The equation of state of the t–J model on a chain with triangles, four-rings and five sites per cell

Spin-½ electrons move on an infinite one-dimensional lattice with sites A, B, C, D and E in each cell, and the operators c are projected so that no site is doubly occupied. Each cell's bonds, with the far end's cell offset in brackets, are of four types:
  α: A–B
  β: A–D, B–D, D–A(1), D–B(1)
  γ: A–E, B–C
  δ: C–E
Coordination numbers are 4 for A, B and D, and 2 for C and E.

  H = Σ_bonds [−t T_ij + J(S_i·S_j − (1/4) n_i n_j)],

with T_ij = Σ_σ (c†_iσ c_jσ + h.c.), n_i = n_i↑ + n_i↓ and S_i the spin at i. Here t = −1 and J = 0.5. Let e(n) be the ground-state energy per site at n electrons per site. What do bounds on it prove about the chemical potential, the charge gap at n = 1/5 and phase separation?

Bounds are rounded outwards (lower ones down, upper ones up), and a tiny safety margin can shift even round values. Percentages come from the printed numbers.

Lower bounds come from Anderson's argument. In a symmetry-averaged state equivalent terms have equal means, so one cell of H − μ Σ n_i has the same mean as any cluster operator h with the same total coefficient for each type of term. That mean is at least the lowest level of h over all particle numbers. The equivalent sites are A ~ B and C ~ E. The coefficients are optimized on the sites A0 B0 C0 D0 E0, and then on A0 B0 C0 D0 E0 A1 B1 C1 D1 E1, there with T_ij and S_i·S_j allowed on further pairs, in 5 s a point. Sites are named by position, so B1 is site B of cell 1. Upper bounds are from matrix-product states of bond dimension up to 56. The gap between the two is given relative to the energy that the upper bound gains over uncorrelated sites, filled at random.

At n = 1/5, with sites numbered from 1 as listed, the coefficients on five sites, at μ = −2, round to
  h = T_12 + 4(T_14 + T_24)/2 + 2(T_15 + T_23)/2 + T_35 + 0.5 S_1·S_2 + 2(S_1·S_4 + S_2·S_4)/2 + (S_1·S_5 + S_2·S_3)/2 + 0.5 S_3·S_5 − 0.125 n_1 n_2 − 0.5(n_1 n_4 + n_2 n_4)/2 − 0.25(n_1 n_5 + n_2 n_3)/2 − 0.125 n_3 n_5 + 4(n_1 + n_2)/2 + 4(n_3 + n_5)/2 + 2 n_4.
With 0, 1, 2, … electrons the lowest levels are about 0.00, −0.494, −0.494, 0.82, 3.52, 7.69. The proved minimum gives e ≥ [−0.4940 − 2]/5 = −0.4988.

The table's other lower bounds, including all those on 10 sites, come from separate certificates that are not shown. Unless stated otherwise, what follows uses the better lower bound in each row. Each certificate holds at every density, as a line of slope μ below e(n).
n | lower bound, 5 sites | lower bound, 10 sites | upper bound | uncorrelated sites | gap | the better bound's line
1/10 | −0.2495 | −0.2494 | −0.2313 | −0.0020 | 7.9% | −0.0447 − 2.047n
1/5 | −0.4988 | −0.4494 | −0.4279 | −0.0080 | 5.1% | −0.0494 − 2n
3/10 | −0.6988 | −0.6494 | −0.6228 | −0.0180 | 4.4% | −0.1223 − 1.757n
2/5 | −0.8989 | −0.7888 | −0.7503 | −0.0320 | 5.4% | −0.3192 − 1.174n
1/2 | −0.9672 | −0.8615 | −0.8255 | −0.0500 | 4.6% | −0.519 − 0.685n
3/5 | −1.0355 | −0.9210 | −0.8911 | −0.0720 | 3.7% | −0.7548 − 0.277n
4/5 | −0.8965 | −0.7701 | −0.7490 | −0.1280 | 3.4% | −1.7933 + 1.279n
Exactly, e(0) = 0.

Since e is convex, its slopes on either side of n lie between those of any chords to a lower and a higher density. The best chords give:
  n = 1/10: μ ≥ (−0.2494 − 0)/0.1 ≥ −2.50 and μ ≤ (−0.6228 + 0.2494)/0.2 ≤ −1.86
  n = 1/5: μ ≥ (−0.4494 + 0.2313)/0.1 ≥ −2.19 and μ ≤ (−0.6228 + 0.4494)/0.1 ≤ −1.73
  n = 3/10: μ ≥ (−0.6494 + 0.2313)/0.2 ≥ −2.10 and μ ≤ (−0.7503 + 0.6494)/0.1 ≤ −1.00
  n = 2/5: μ ≥ (−0.7888 + 0.6228)/0.1 ≥ −1.66 and μ ≤ (−0.8911 + 0.7888)/0.2 ≤ −0.51
  n = 1/2: μ ≥ (−0.8615 + 0.7503)/0.1 ≥ −1.12 and μ ≤ (−0.8911 + 0.8615)/0.1 ≤ −0.29
  n = 3/5: μ ≥ (−0.9210 + 0.7503)/0.2 ≥ −0.86 and μ ≤ (−0.7490 + 0.9210)/0.2 ≤ 0.86
  n = 4/5: μ ≥ (−0.7701 + 0.8911)/0.2 ≥ 0.60
The charge gap at n = 1/5, the jump of the slope, is at most −1.73 + 2.19 = 0.46. Chords cannot show that it is positive.

If two densities coexist, e is linear between them. That rules out these pairs, and any that enclose them:
  0 and 1/5: mixed with weights 1/2 and 1/2, they have energy at least −0.2247, but e(1/10) ≤ −0.2313;
  1/5 and 2/5: mixed with weights 1/2 and 1/2, they have energy at least −0.6191, but e(3/10) ≤ −0.6228;
  3/10 and 3/5: mixed with weights 2/3 and 1/3, they have energy at least −0.7400, but e(2/5) ≤ −0.7503;
  1/2 and 4/5: mixed with weights 2/3 and 1/3, they have energy at least −0.8311, but e(3/5) ≤ −0.8911.

At a given μ the density minimizes e − μn. A line a + sn and a trial value Φ of e − μn then require a + (s − μ)n ≤ Φ.
  At μ = −1.4 the state with n = 3/10 reaches −0.2028, so n ≥ (−0.2028 + 0.0494)/(−2 + 1.4) ≥ 0.25 and n ≤ (−0.2028 + 0.5190)/(−0.685 + 1.4) ≤ 0.45.
  At μ = −0.7 the state with n = 1/2 reaches −0.4755, so n ≥ (−0.4755 + 0.1223)/(−1.757 + 0.7) ≥ 0.33 and n ≤ (−0.4755 + 0.7548)/(−0.277 + 0.7) ≤ 0.67.
  At μ = −0.1 the state with n = 3/5 reaches −0.8311, so n ≥ (−0.8311 + 0.5190)/(−0.685 + 0.1) ≥ 0.53 and n ≤ (−0.8311 + 1.7933)/(1.279 + 0.1) ≤ 0.70.
  At μ = 0.6 the state with n = 3/5 reaches −1.2511, so n ≥ (−1.2511 + 0.5190)/(−0.685 − 0.6) ≥ 0.56 and n ≤ (−1.2511 + 1.7933)/(1.279 − 0.6) ≤ 0.80.